Choosing moments to bound the energy of an acyclic C₁₂H₁₄ hydrocarbon in the Pariser–Parr–Pople model

The molecule is C₁₂H₁₄, with the SMILES C=CC=C(C=C)C=C(C=C)C=C. Its 12 carbons, numbered in that order, have one π orbital each, and the 11 bonds are 1–2–3–4–5–6, 7–8–9–10, 11–12, 4–7 and 8–11. The Hamiltonian is H = −Σ tᵢⱼhᵢⱼ + U Σ nᵢ↑nᵢ↓ + Σ Vᵢⱼ(nᵢ − 1)(nⱼ − 1), where hᵢⱼ = Σσ (c†ᵢσ cⱼσ + h.c.) hops along a bond. The hopping tᵢⱼ is 2.2 eV on 2–3, 4–5, 4–7, 8–9 and 8–11, and 2.6 eV on the other bonds, with U = 11.26 eV. The geometry is idealized as flat, with bonds of 1.4 Å and 120° angles; 1–2–3–4, 2–3–4–5, 7–4–5–6, 3–4–7–8, 4–7–8–9, 11–8–9–10 and 7–8–11–12 are trans. The last sum has each pair of atoms once. At r Å apart, Vᵢⱼ is Ohno's form U/√(1 + (Ur/14.4)²) rounded to 0.01 eV, which at the shortest distances gives 7.59 eV at 1.40 Å, 5.25 eV at 2.425 Å and 4.68 eV at 2.80 Å.

E₀ is the lowest energy of this finite lattice model with 12 π electrons. Which of nine families of constraints raise a lower bound on it most cheaply?

Bounds are rounded outwards (lower ones down, upper ones up). Unless stated otherwise, gaps and percentages come from the printed numbers.

The Hückel levels are ±5.087, ±4.212, ±3.109, ±2.600, ±1.975 and ±0.903 eV, so 12 free electrons close a shell below a gap of 1.806 eV, at a total of −35.77 eV. With the interaction, the best determinant found, which breaks spin symmetry with |n↑ − n↓| up to 0.27, gives E₀ ≤ −23.6963 eV, and a Lanczos vector of spin 0 over 853,776 determinants gives E₀ ≤ −25.6125 eV. Their difference, 1.9162 eV, serves as the correlation energy.

A ground state makes the matrix ⟨A†B⟩ positive semidefinite for A, B in any list of operators, and has ⟨A†(Σnᵢ − 12)⟩ = 0, so the least ⟨H⟩ under these conditions is a lower bound. The first list has 1, cᵢσ, nᵢ, nᵢ↑nᵢ↓, cᵢ↑cᵢ↓, the spins Sᵢ and their adjoints. Averaging over spin rotations and particle–hole conjugation leaves 312 unknown moments, and the bound is −35.7722 eV, which up to rounding is no better than dropping the interaction. No state has the optimal moments found. They make atom 5 empty, single and double with probabilities p₀ = 0.000, p₁ = 1.000 and p₂ = 0.000, for which Cauchy–Schwarz limits √(⟨h₄₅⟩² + ⟨h₅₆⟩²) to √(8p₁)(√p₀ + √p₂) = 0.00, yet they have √(0.754² + 1.843²) = 1.99.

At atom 4 the equations of motion are
  [c₄↑, H] = −2.6c₃↑ − 2.2c₅↑ − 2.2c₇↑ + 11.26n₄↓c₄↑ + φc₄↑,
  [n₄↓c₄↑, H] = 11.26n₄↓c₄↑ + φn₄↓c₄↑ − 2.6(n₄↓c₃↑ − S⁻₄c₃↓ + c†₃↓c₄↑c₄↓) − 2.2(n₄↓c₅↑ − S⁻₄c₅↓ + c†₅↓c₄↑c₄↓) − 2.2(n₄↓c₇↑ − S⁻₄c₇↓ + c†₇↓c₄↑c₄↓),
where φ = 7.59(n₃ − 1) + 7.59(n₅ − 1) + 7.59(n₇ − 1) + 5.25(n₂ − 1) + … is the potential of the other atoms.
They suggest some of these nine candidates, each taken together with adjoints, spin-rotated images and i ↔ j:
- Hubbard operators: nᵢ↓cᵢ↑ on the 12 atoms
- bond hops: c†ᵢσ cⱼσ′ on the 11 bonds
- spin-dressed electrons: Sᶻᵢcⱼ↑ + S⁻ᵢcⱼ↓ on the 11 bonds
- charge-dressed electrons: nᵢcⱼ↑ on the 11 bonds
- spin-3/2 operators: S⁺ᵢcⱼ↓ on the 11 bonds
- electron triples: cᵢ↑cᵢ↓cⱼ↑ on the 11 bonds
- distant spin dressings: Sᶻᵢcₖ↑ + S⁻ᵢcₖ↓ on the 12 pairs i, k two bonds apart
- two-site density matrices: ρ ⪰ 0 on the 11 bonds
- three-site density matrices: ρ ⪰ 0 on the 12 connected triples

Each round tries every candidate left. The table gives the share of the remaining gap that it closes, and in brackets the moments that it adds. Of those that close at least 2% and a third of the round's largest share, the best per added moment is kept. A row ends when its family is kept. We stop after six rounds. Figures for sets whose bounds aren't printed use unrounded values.

candidate | round 1 | round 2 | round 3 | round 4 | round 5 | round 6
Hubbard operators | 61% (96) | 44% (85)
bond hops | 92% (318) | 88% (318) | 78% (318)
spin-dressed electrons | 0% (219) | 32% (208) | 19% (318) | 20% (306) | 29% (258)
charge-dressed electrons | 54% (219) | 29% (208) | 48% (318) | 18% (306) | 12% (258) | 21% (430)
spin-3/2 operators | 0% (133) | 2% (122) | 0% (122) | 0% (110) | 0.1% (86) | 0% (86)
electron triples | 0% (133) | 1% (122) | 0% (122) | 0% (110) | 0% (86) | 0.1% (86)
distant spin dressings | 0% (242) | 3% (242) | 4% (362) | 9% (362) | 17% (338) | 8% (554)
two-site density matrices | 36% (11)
three-site density matrices | 70% (443) | 53% (432) | 41% (408) | 29% (348)

round | added | moments | largest block | seconds for the kept set | E₀ ≥ | gap/correlation energy
1 | two-site density matrices | 323 | 13 | 0.3 | −32.1174 | 339%
2 | Hubbard operators | 408 | 24 | 0.4 | −29.2548 | 190%
3 | bond hops | 726 | 24 | 0.7 | −26.4129 | 42%
4 | three-site density matrices | 1074 | 24 | 2.6 | −26.1820 | 30%
5 | spin-dressed electrons | 1332 | 46 | 4.6 | −26.0195 | 21%
6 | charge-dressed electrons | 1762 | 68 | 5.6 | −25.9340 | 17%

The spin-dressed electrons work together with the two-site density matrices: they raise the bound by under 0.001 eV in round 1, but by 2.103 eV in round 2. Once the bond hops are in, the gain from charge-dressed electrons falls from 1.732 eV to 0.145 eV. Leaving one family out of the final set multiplies its gap by 1.00 (two-site density matrices), 1.23 (Hubbard operators), 4.3 (bond hops), 1.30 (three-site density matrices), 1.55 (spin-dressed electrons) and 1.27 (charge-dressed electrons).

Here are some uncertified moments of the optima found, beside the trial state's. Spin correlations are left out where the energy needn't fix them yet.

moment | round 1 | round 2 | round 6 | trial state
⟨n₁↑n₁↓⟩ | 0.092 | 0.156 | 0.157 | 0.163
⟨n₂↑n₂↓⟩ | 0.092 | 0.189 | 0.183 | 0.184
⟨n₃↑n₃↓⟩ | 0.055 | 0.191 | 0.175 | 0.179
⟨n₄↑n₄↓⟩ | 0.056 | 0.210 | 0.197 | 0.195
⟨n₅↑n₅↓⟩ | 0.117 | 0.188 | 0.183 | 0.183
⟨h₁₂⟩ | 1.547 | 1.681 | 1.697 | 1.753
⟨h₂₃⟩ | 1.204 | 0.926 | 0.789 | 0.700
⟨h₃₄⟩ | 1.253 | 1.440 | 1.484 | 1.553
⟨h₄₅⟩ | 0.995 | 0.763 | 0.680 | 0.635
⟨h₄₇⟩ | 0.993 | 0.898 | 0.802 | 0.693
⟨S₁·S₂⟩ | – | – | −0.419 | −0.436
⟨S₂·S₃⟩ | – | – | −0.112 | −0.081
⟨S₃·S₄⟩ | – | – | −0.329 | −0.345
⟨S₄·S₅⟩ | – | – | −0.073 | −0.063

The mean occupations per one-electron orbital, each rounded on its own, are:

level | round 1 | round 2 | round 6 | trial state
−5.087 | 1.994 | 1.994 | 1.975 | 1.972
−4.212 | 1.992 | 1.989 | 1.965 | 1.959
−3.109 | 1.961 | 1.974 | 1.943 | 1.936
−2.600 | 2.000 | 1.964 | 1.940 | 1.941
−1.975 | 1.988 | 1.952 | 1.919 | 1.913
−0.903 | 1.948 | 1.843 | 1.821 | 1.843
0.903 | 0.052 | 0.157 | 0.179 | 0.157
1.975 | 0.012 | 0.048 | 0.081 | 0.086
2.600 | 0.0001 | 0.036 | 0.060 | 0.059
3.109 | 0.039 | 0.026 | 0.057 | 0.064
4.212 | 0.008 | 0.011 | 0.035 | 0.041
5.087 | 0.006 | 0.006 | 0.025 | 0.028

With the multipliers checked in interval arithmetic, the families kept give −25.9340 ≤ E₀ ≤ −25.6125 eV.